Ising network of six spins with a mode that stretches one bond and shortens another

With Pauli matrices X, Y, Z, and no cut-off on the quanta, whose energy is the unit,
H = h + a†a + gV(a + a†), g = 0.8,
h = 0.25(X₁ + X₂ + X₃ + X₄ + X₅ + X₆) + 0.25(Z₁Z₂ + Z₁Z₄ + Z₂Z₃ + Z₂Z₅ + Z₂Z₆ + Z₃Z₄ + Z₄Z₅ + Z₄Z₆),
V = Z₄Z₅ − Z₄Z₆.
Enclose the lowest energy E.

Bounds are rounded outwards (lower ones down, upper ones up). Gaps come from the printed numbers.

h has the lowest level −2.317. With |A|² = A†A, dropping |a + gV|² leaves h − 0.64V² ≥ −3.972, where
V² = 2 − 2Z₅Z₆.
The bound ignores the commutators
C = [h, V] = −0.5i(Y₄Z₅ + Z₄Y₅ − Y₄Z₆ − Z₄Y₆),
D = [V, C] = −2X₄ − X₅ − X₆ + 2X₄Z₅Z₆,
C†C = 1 + 0.5(X₄X₅ + X₄X₆ − Y₅Y₆ − Z₅Z₆).

Eigenstates have ⟨[H, Va]⟩ = ⟨(C − V)a − gV²⟩ = 0. Adding cg times this and its adjoint turns the square into |a + g(1 − c)V − gcC|², and leaves h − g²[(1 + c²)V² − c(1 − c)D + c²C†C]. Its lowest level, a lower bound on E for any c, is at least −3.917 at c = 0.03, −3.890 at 0.05, −3.854 at 0.1, −3.892 at 0.15 and −3.973 at 0.2 (near the best of eleven values tried, 20 ms in all). For c = 0.1 the operator is
h − 0.6464V² + 0.0576D − 0.0064C†C = −1.2992 + 0.25(X₁ + X₂ + X₃) + 0.1348X₄ + 0.1924(X₅ + X₆) + 0.25(Z₁Z₂ + Z₁Z₄ + Z₂Z₃ + Z₂Z₅ + Z₂Z₆ + Z₃Z₄ + Z₄Z₅ + Z₄Z₆) − 0.0032(X₄X₅ + X₄X₆ − Y₅Y₆) + 1.296Z₅Z₆ + 0.1152X₄Z₅Z₆.

The adiabatic bound works with the coordinate q = (a + a†)/2 instead. The zero-point energy of an oscillator of frequency κ gives a†a ≥ (1 − κ²)q² − (1 − κ)/2, and what is left can be minimized at each q. The lowest level of h + 1.6qV is concave in q, so it lies above its chords, and its slope is at most 3.2 in size. At q = 0, ±0.25, …, ±2 it is at least −2.318, −2.411, −2.924, −3.665, −4.443, −5.231, −6.024, −6.819, −7.615. With κ = 0.1 the worst piece is −1.254 − 3.18q + 0.99q² − 0.45, at q ≈ 1.606, so E ≥ −4.258. A finer and wider grid gives −4.257 at κ = 0.1, and a coherent state at q = 1.5625 gives E ≤ −3.780.

Ritz gives −2.636 with 1 quantum, −3.078 with 2, −3.580 with 4 and −3.7815 with 8. From below, E ≥ x if every 64×64 pivot Fₙ = h + n − x − (n + 1)g²VFₙ₊₁⁻¹V is positive, where a completed square shows Fₙ ≥ n/2 for large n. With that and Ritz at 25 quanta, E is in [−3.7871244, −3.7871243] (0.2 s). Relative to the shift from h's level (≈ 1.47) the gaps are 13% (square), 4.5% (commutator) and 32% (adiabatic).

uncertified means | h | V² | D | C†C
lowest level at c = 0 | −1.53 | 3.81 | 3.27 | 1.25
at c = 0.1 | −1.45 | 3.87 | 1.77 | 1.11
Ritz state, with ⟨a†a⟩ ≈ 2.5 | −1.27 | 3.96 | 0.46 | 1.52

As g varies, with the lower bounds on the left:
g | square | commutator (c) | adiabatic (κ) | E | coherent state
0.2 | −2.340 | −2.333 (0.25) | −2.367 (0.92) | [−2.328, −2.327] | −2.317
0.4 | −2.461 | −2.418 (0.25) | −2.518 (0.6) | [−2.378, −2.377] | −2.317
0.6 | −2.958 | −2.855 (0.15) | −3.147 (0.15) | [−2.745, −2.744] | −2.690
0.8 | −3.972 | −3.854 (0.1) | −4.257 (0.1) | [−3.788, −3.787] | −3.780
1.2 | −7.111 | −6.997 (0.05) | −7.453 (0.05) | [−6.965, −6.964] | −6.963
1.6 | −11.572 | −11.465 (0.02) | −11.938 (0) | [−11.438, −11.437] | −11.434